BH⁵⁺ at a bond length of 4, lowest δ state: from a local energy fitted at a few configurations to a proof

An electron moves around two fixed nuclei on the z axis: A, of charge 5, at z = −2, and B, of charge 1, at z = 2. The boron nucleus is A, not B. The electron's distances are a from A and b from B. E is the lowest level with angular momentum 2 about the z axis. In atomic units, without the constant Coulomb energy between A and B,
  H = −∇²/2 + V, with V = −5/a − 1/b.
A large variational calculation gives E ≈ −1.62095 (computed), and the continuum for this symmetry starts at 0. The task is to prove a lower bound without a basis set.

The configurations are |a − b| ≤ 4 ≤ a + b. Let c = (a² + b² − 16)/(2ab), the cosine of the angle between the directions to A and B. The lowest state is unique and has no nodes beyond those that its symmetry forces, so it is χ times a function of a and b, where χ = (x + iy)². As ∇²χ = 0, ∇²(χf) = χΔf, where Δf = ∇²f + 2∇χ·∇f/χ. Then
  |∇a|² = 1, |∇b|² = 1, ∇a·∇b = c, Δa = 6/a, Δb = 6/b.

The local energy of φ = χ exp(−S) is
  W = Hφ/φ = V + ΔS/2 − |∇S|²/2.
For any state ψ of this form, integration by parts gives ⟨ψ|H − W|ψ⟩ = ∫|∇ψ − ψ∇φ/φ|²/2 ≥ 0, so E ≥ inf W (Barta's inequality). Here S must be finite inside the region. It may have cusps, but no kink across a surface, which would add a delta function to W. It is easy to choose the coefficients that maximize the lowest W on a sample of configurations, but that proves nothing, since the optimum tends to push W down wherever it is not sampled. So minimize W numerically to find a counterexample, a simple configuration where W is lower, add it to the sample, and optimize again. The coefficients are rounded one at a time, optimizing the rest again. Rounding can lower W a little. The final bound is a round number just below inf W, and its gap to E comes from the printed numbers. Where W can diverge, the constraint is that its leading coefficient is not negative. Limits are for ε → 0⁺.

Take S = αa + βb + γ(a − b)² + δ ln(2 + a + b), for which
  W = (3α − 5)/a + 6γ(a − b)/a + (3β − 1)/b − 6γ(a − b)/b + 2γ − 2γc + 3δ/(a(2 + a + b)) + 3δ/(b(2 + a + b)) − δ/(2 + a + b)² − δc/(2 + a + b)² − (α + 2γ(a − b) + δ/(2 + a + b))²/2 − (β − 2γ(a − b) + δ/(2 + a + b))²/2 − c(α + 2γ(a − b) + δ/(2 + a + b))(β − 2γ(a − b) + δ/(2 + a + b)).
The last two terms of S were picked by scanning about 30 simple ones, with constants sized from the variational wave function. That scan already optimized S over all configurations, and proved E ≥ −1.6392 with
  S = 1.586a + 0.214b − 0.02(a − b)² − 0.24 ln(2 + a + b).
Here the coefficients are found again from a sample, and the known optimum's gap to E sets how finely to round, and when to stop.

Begin with a sample of typical configurations, drawn at random from the variational wave function and moved to the nearest points of a coarse grid:
  a = 2.5, b = 3.5 (on the side of A): W = −α²/2 − αβ/7 + 12αγ/7 − αδ/7 − β²/2 − 12βγ/7 − βδ/7 − 24γ²/7 − δ²/56 + 6α/5 + 6β/7 + 36γ/35 + 67δ/280 − 16/7
  a = 0.6, b = 4.4 (on the side of A): W ≈ −8.5606 + 5α + 0.68182β − 32.227γ + 0.7769δ − (0.70711α + 0.49819β − 1.5878γ + 0.17219δ)² − (0.5018β + 3.8137γ + 0.071686δ)²
  a = 1.5, b = 3.5 (on the side of A): W = −α²/2 + αβ/7 + 32αγ/7 − 6αδ/49 − β²/2 − 32βγ/7 − 6βδ/49 − 128γ²/7 − 6δ²/343 + 2α + 6β/7 − 16γ/7 + 134δ/343 − 76/21
  a = 1.5, b = 4.5 (on the side of A): W = −α²/2 − 13αβ/27 + 28αγ/9 − 5αδ/27 − β²/2 − 28βγ/9 − 5βδ/27 − 56γ²/3 − 5δ²/216 + 2α + 2β/3 − 188γ/27 + 67δ/216 − 32/9
  a = 2, b = 3 (on the side of A): W = −α²/2 + αβ/4 + 5αγ/2 − 3αδ/28 − β²/2 − 5βγ/2 − 3βδ/28 − 5γ² − 3δ²/196 + 3α/2 + β + 3γ/2 + 67δ/196 − 17/6
  a = 3, b = 5 (on the side of A): W = −α²/2 − 3αβ/5 + 8αγ/5 − 4αδ/25 − β²/2 − 8βγ/5 − 4βδ/25 − 32γ²/5 − 2δ²/125 + α + 3β/5 − 4γ/5 + 18δ/125 − 28/15
The last was added because the fit to the others lost too much in rounding.

Round 1. The best coefficients for the sample are about δ = −0.34, γ = −0.0064, β = 0.14 and α = 1.67, and the lowest W in it is then −1.6205.
A counterexample is a = 4 + ε, b = ε (at B), where
  εW → 3β − 24γ + δ/2 − 1.
With these coefficients that is −0.60, so W → −∞. Add it to the sample.

Round 2. The best coefficients for the sample are about δ = −1, γ = −0.0212, β = 0.331 and α = 1.643, and the lowest W in it is then −1.6305.
A counterexample is a = ε, b = 4 + ε (at A), where
  εW → 3α − 24γ + δ/2 − 5.
With these coefficients that is −0.062, so W → −∞. Add it to the sample.

Round 3. The best coefficients for the sample are about δ = −0.76, γ = −0.021, β = 0.292 and α = 1.6254, and the lowest W in it is then −1.6308.
A counterexample is a = 0.05, b = 3.95 (between A and B, on the side of A), where
  W ≈ −100.253 + 60α + 0.759494β − 458.076γ + 10.1266δ − (0.707107α − 0.707107β − 11.0309γ)².
With these coefficients that is −1.963. Add it to the sample.

Round 4. The best coefficients for the sample are about δ = −0.69, γ = −0.021, β = 0.281 and α = 1.62, and the lowest W in it is then −1.6310.
A counterexample is a = 1/ε + 4, b = 1/ε (far away, on the axis, on the side of B), where
  W → −α²/2 − αβ − β²/2.
With these coefficients that is −1.807. Add it to the sample.

Round 5. The best coefficients for the sample are about δ = −0.29, γ = −0.0206, β = 0.217 and α = 1.589, and the lowest W in it is then −1.6323.
A counterexample is a = 0.7, b = 3.3 (between A and B, on the side of A), where
  W ≈ −7.44589 + 4.28571α + 0.909091β − 13.5584γ + 0.865801δ − (0.707107α − 0.707107β − 7.35391γ)².
With these coefficients that is −1.6685. Add it to the sample.

Round 6. The best coefficients for the sample are about δ = −0.17, γ = −0.0205, β = 0.198 and α = 1.5813, and the lowest W in it is then −1.6325.
A counterexample is a = 4.3, b = 0.3 (on the axis, on the side of B), where
  W ≈ −4.4961 + 0.69767α + 10β − 74.419γ + 1.5749δ − (0.70711α + 0.70711β + 0.21427δ)².
With these coefficients that is −1.6477. Add it to the sample.

Round 7. The best coefficients for the sample are about δ = −0.17, γ = −0.0206, β = 0.2 and α = 1.58, and the lowest W in it is then −1.6329.
A counterexample is a = 1.5, b = 4 (on the side of A), where
  W ≈ −3.5833 + 2α + 0.75β − 4.625γ + 0.34556δ − (0.70711α + 0.13258β − 2.8726γ + 0.11196δ)² − (0.69457β + 3.4728γ + 0.092609δ)².
With these coefficients that is −1.6411. Add it to the sample.

Round 8. The best coefficients for the sample are about δ = −0.25, γ = −0.0196, β = 0.22 and α = 1.588, and the lowest W in it is then −1.6357.
A counterexample is a = 6, b = 2 (on the axis, on the side of B), where
  W ≈ −1.3333 + 0.5α + 1.5β − 8γ + 0.18δ − (0.70711α + 0.70711β + 0.14142δ)².
With these coefficients that is −1.6428. Add it to the sample.

Round 9. The best coefficients for the sample are about δ = −0.25, γ = −0.02, β = 0.222 and α = 1.585, and the lowest W in it is then −1.6364.
A counterexample is a = 4, b = 7 (on the side of A), where
  W = −α²/2 − 7αβ/8 + 3αγ/4 − 15αδ/104 − β²/2 − 3βγ/4 − 15βδ/104 − 9γ²/2 − 15δ²/1352 + 3α/4 + 3β/7 − 47γ/28 + 753δ/9464 − 39/28.
With these coefficients that is −1.6417. Add it to the sample.

Round 10. The best coefficients for the sample are about δ = −0.16, γ = −0.0202, β = 0.21 and α = 1.577, and the lowest W in it is then −1.6370.
A counterexample is a = 2.3, b = 5 (on the side of A), where
  W ≈ −2.37391 + 1.30435α + 0.6β − 3.04609γ + 0.186023δ − (0.707107α + 0.439329β − 1.446γ + 0.123273δ)² − (0.554067β + 2.99196γ + 0.0595771δ)².
With these coefficients that is −1.6421. Add it to the sample.

Round 11. The best coefficients for the sample are about δ = −0.22, γ = −0.0196, β = 0.214 and α = 1.58, and the lowest W in it is then −1.6381.
No configuration is much lower now. With S = 1.58a + 0.214b − 0.0196(a − b)² − 0.22 ln(2 + a + b), the inequality W ≥ −1.64, with its denominators cleared, was verified rigorously for all configurations by Bernstein subdivision. That proves E ≥ −1.64, which leaves a gap of 0.019 to the computed E. This bound is worse than the −1.6392 that the scan had already proved. Without rounding, the lowest W in the sample could reach −1.6379 (computed). So no coefficients can give more than about that, and the rest of the gap needs more terms.